Two-electron density-matrix bounds for quintet CoO⁻, (12e, 8o)

The bond length is set to 1.66 Å. H is the Coulomb Hamiltonian of 12 electrons in the 8 natural orbitals of a ⁵A₁ CASSCF/cc-pVTZ solution, with 12 inner orbitals (8 a₁, 2 b₁, 2 b₂) kept full. This finite model is defined by its integrals in double precision, and its lower bounds say nothing about the continuum.

Orbitals (C2v labels; main atomic weights):
1 (a₁): Co 3dδ
2 (a₁): σ; O 2p 69%, Co 3d 27%
3 (b₁), 4 (b₂): π; O 2p 67%, Co 3d 32%
5 (b₁), 6 (b₂): π*; Co 3d 68%, O 2p 31%
7 (a₁): σ*; Co 3d 70%, O 2p 23%
8 (a₂): Co 3dδ

The determinant Φ with occupations |22221111⟩ and unpaired spins up lies at −1456.1540 hartree. E is H's lowest quintet eigenvalue, in millihartree (mEh) from there, and −E will be called the correlation energy. How closely does each positivity condition bound E, and what does it forbid?

Energy bounds are rounded outwards (lower ones down, upper ones up). The gaps and percentages that follow come from the printed numbers, and are rounded down where marked ≥.

⟨H⟩ is linear in the one- and two-electron density matrices (the moments), so its minimum under conditions that every state obeys is a lower bound, here certified in interval arithmetic. The minimizing moments are called the optimum. With annihilators a, occupations n = a†a and their total N, ⟨B†B⟩ ≥ 0 for any linear combination B of monomials aa (D), a†a† (Q) or a†a (G). For aaa (T1) or a†aa (T2), the three-electron terms cancel in ⟨B†B + BB†⟩ ≥ 0. With S_z = S = 2, the sum rules are ⟨X(N↑ − 8)⟩ = ⟨X(N↓ − 4)⟩ = ⟨XS₊⟩ = 0 for X = 1 or a†a. They fix 28 ↑↑, 32 ↑↓ and 6 ↓↓ electron pairs, and 0, 0 and 6 hole pairs. The 804 distinct moments fill blocks of these sizes.
operators | A₁ | A₂ | B₁ | B₂
D, Q, ΔS_z = 0 | 18 | 14 | 16 | 16
D, Q, ΔS_z = ±1 | 5 | 7 | 8 | 8
G, ΔS_z = 0 | 36 | 28 | 32 | 32
G, ΔS_z = ±1 | 18 | 14 | 16 | 16
T1, ΔS_z = ±1/2 | 54 | 58 | 56 | 56
T1, ΔS_z = ±3/2 | 11 | 17 | 14 | 14
T2, ΔS_z = ±1/2 | 186 | 182 | 184 | 184
T2, ΔS_z = ±3/2 | 54 | 58 | 56 | 56

H couples Φ by V = 174 mEh to a function with occupations |22112211⟩ that lies Δ = 499 above it, so those two alone reach about Δ/2 − √(V² + Δ²/4) = −55. Full CI (19 ⁵A₁ functions) gives a state Ψ with the leading weights |22221111⟩ 0.775, |22112211⟩ 0.070, |21122121⟩ 0.043, |21211221⟩ 0.043, |21112221⟩ 0.024, |21221121⟩ 0.0079 and occupations 1.975, 1.882, 1.845, 1.845, 1.155, 1.155, 1.129, 1.014. Another quintet lies only about 5.7 mEh higher, so an optimum may resemble a mixture of states more than Ψ. Ψ proves E ≤ −129.9203 and is numerically exact, so a lower bound's gap to that is its own slack. Among cheaper upper bounds, CISD (15 functions) gives −106, with excitations counted by orbital occupations.

In the ladder, Pauli caps each spin orbital at one electron. An eigenvalue is the least value of a condition's mean square over B with coefficients of norm 1, and the last column has those below −10⁻⁵ of the next two conditions, at each optimum.
conditions | E ≥ | gap | gap over −E | seconds | eigenvalues
D | −13741 | 13611.0797 | 10476% | 0.5 | Q −4.9, G −23
D+Pauli | −10311 | 10181.0797 | 7836% | 0.5 | Q −1.0, G −8.8
DQ | −288.3 | 158.3797 | 122% | 0.7 | G −0.56, T1 −0.41
DG | −136.44 | 6.5197 | 5.0% | 1.2 | Q −0.029, T1 −0.052
DQG | −134.50 | 4.5797 | 3.5% | 0.9 | T1 −0.048, T2 −0.078
DQG+T1 | −129.9580 | 0.0377 | 0.029% | 2.2 | T2 −0.0022
DQG+T2 | −129.9492 | 0.0289 | 0.022% | 4.3 | T1 −0.00069
DQG+T1+T2 | −129.9209 | 0.0006 | 0.00046% | 7.1 | –

D alone lets orbital 8 [Co 3dδ] hold 5.92 electrons, and Pauli closes 25% of the D gap.

The D+Pauli optimum violates Q, for example on orbital 8 [Co 3dδ]. For B = a†₈↑a†₈↓, B†B = (1−n₈↑)(1−n₈↓) = 1 − n₈↑ − n₈↓ + n₈↑n₈↓ has the rounded mean 0.000 in Ψ, but −1.000 in that optimum. In all, Q closes 98% of the D+Pauli gap. Imposing this inequality alone gives E ≥ −10253, or 0.6% of the gain from Q.

The DQ optimum violates G, for example on orbitals 2 [σ], 7 [σ*] and 8 [Co 3dδ]. Take B₁ = a†₇↓a₈↓ and B₂ = a†₂↓a₈↓.
rounded mean of | Ψ | DQ
B₁†B₁ = (1−n₇↓)n₈↓ = n₈↓ − n₇↓n₈↓ | 0.013 | 0.260
B₂†B₂ = (1−n₂↓)n₈↓ = n₈↓ − n₂↓n₈↓ | 0.001 | 0.040
B₁†B₂ = −n₈↓a†₂↓a₇↓ | 0.004 | 0.169
For B = B₁ − 2B₂, the last column gives ⟨B†B⟩ = 0.260 + 4×0.040 − 4×0.169 = −0.256, against 0.001 in Ψ. In all, G closes 97% of the DQ gap. Imposing this 2×2 block alone gives E ≥ −288.1, or 0.1% of the gain from G. All of G on these 3 orbitals gives E ≥ −288.1, or 0.1% of that gain.

The DG optimum violates Q, for example on orbitals 2 [σ] and 7 [σ*]. For B = a†₂↓a†₇↓, B†B = (1−n₂↓)(1−n₇↓) = 1 − n₂↓ − n₇↓ + n₂↓n₇↓ has the rounded mean 0.000 in Ψ, but −0.015 in that optimum. In all, Q closes 30% of the DG gap. Imposing this inequality alone gives E ≥ −135.97, or 24% of the gain from Q. All of Q on these 2 orbitals gives E ≥ −135.97, or 24% of that gain.

The DQG optimum violates T1, for example on orbitals 1 [Co 3dδ], 3 [π], 5, 6 [π*] and 8 [Co 3dδ]. Take B₁ = a₈↓a₆↓a₅↓ and B₂ = a₅↓a₃↓a₁↓ (braces are anticommutators).
rounded mean of | Ψ | DQG
{B₁†, B₁} = n₅↓n₆↓n₈↓ + (1−n₅↓)(1−n₆↓)(1−n₈↓) = 1 − n₅↓ − n₆↓ − n₈↓ + n₅↓n₆↓ + n₅↓n₈↓ + n₆↓n₈↓ | 0.783 | 0.772
{B₂†, B₂} = n₁↓n₃↓n₅↓ + (1−n₁↓)(1−n₃↓)(1−n₅↓) | 0.007 | −0.006
{B₁†, B₂} = [n₅↓ + (1−n₅↓)]a†₆↓a†₈↓a₃↓a₁↓ = a†₆↓a†₈↓a₃↓a₁↓ | 0.068 | 0.117
The last column's −0.006 for B₂ is already impossible, and the cross term makes it worse. For B = B₁ − 4B₂, ⟨B†B + BB†⟩ = 0.772 − 16×0.006 − 8×0.117 = −0.260, against 0.351 in Ψ. In all, T1 closes 99.2% of the DQG gap. Imposing this 2×2 block alone gives E ≥ −134.43, or 1.5% of the gain from T1. All of T1 on these 5 orbitals gives E ≥ −133.68, or 18% of that gain.

The DQG optimum violates T2, for example on orbitals 1 [Co 3dδ], 3, 4 [π], 5 [π*] and 8 [Co 3dδ]. Take B₁ = a†₁↓a₄↓a₃↓ and B₂ = a†₈↓a₅↓a₃↓.
rounded mean of | Ψ | DQG
{B₁†, B₁} = (1−n₁↓)n₃↓n₄↓ + n₁↓(1−n₃↓)(1−n₄↓) = n₁↓ − n₁↓n₃↓ − n₁↓n₄↓ + n₃↓n₄↓ | 0.093 | 0.109
{B₂†, B₂} = n₃↓n₅↓(1−n₈↓) + (1−n₃↓)(1−n₅↓)n₈↓ | 0.007 | 0.002
{B₁†, B₂} = [n₃↓ + (1−n₃↓)]a†₄↓a†₈↓a₅↓a₁↓ = a†₄↓a†₈↓a₅↓a₁↓ | 0.025 | 0.048
In the last column the cross term's size exceeds the Cauchy–Schwarz limit √(0.109×0.002) = 0.015. For B = B₁ − 2B₂, ⟨B†B + BB†⟩ = 0.109 + 4×0.002 − 4×0.048 = −0.075, against 0.021 in Ψ. In all, T2 closes 99.4% of the DQG gap. Imposing this 2×2 block alone gives E ≥ −134.45, or 1.1% of the gain from T2. All of T2 on these 5 orbitals gives E ≥ −134.10, or 8.8% of that gain.

T2 closes 98% of the DQG+T1 gap. Its eigenvalue −0.0022 at that optimum belongs to B = 0.55 a†₂↓a₇↓a₁↓ + 0.47 n₈↓a₁↓ − 0.30 a†₃↓a₅↓a₁↓ − 0.30 a†₄↓a₆↓a₁↓ − 0.20 a†₅↓a₃↓a₁↓ + …

The optima's moments, here and above, are uncertified. In this selection, n with no arrow counts both spins, and S is an orbital's spin.
rounded mean of | Ψ | DQG+T1+T2 | DQG+T1 | DQG | DQ
n₁ | 1.975 | 1.975 | 1.972 | 1.862 | 1.649
n₂ | 1.882 | 1.882 | 1.882 | 1.881 | 1.719
n₃, n₄ | 1.845 | 1.845 | 1.845 | 1.843 | 1.726
n₅, n₆ | 1.155 | 1.155 | 1.155 | 1.162 | 1.274
n₇ | 1.129 | 1.129 | 1.129 | 1.125 | 1.281
n₈ | 1.014 | 1.014 | 1.016 | 1.123 | 1.351
S₇·S₈ | 0.215 | 0.215 | 0.214 | 0.194 | 0.115
S₅·S₈ | 0.209 | 0.209 | 0.209 | 0.192 | 0.123

So −129.9209 ≤ E ≤ −129.9203. CISD provably holds at least 106/134.50 ≥ 78.8% of the correlation energy by DQG, and 106/129.9209 ≥ 81.5% by DQG+T1+T2.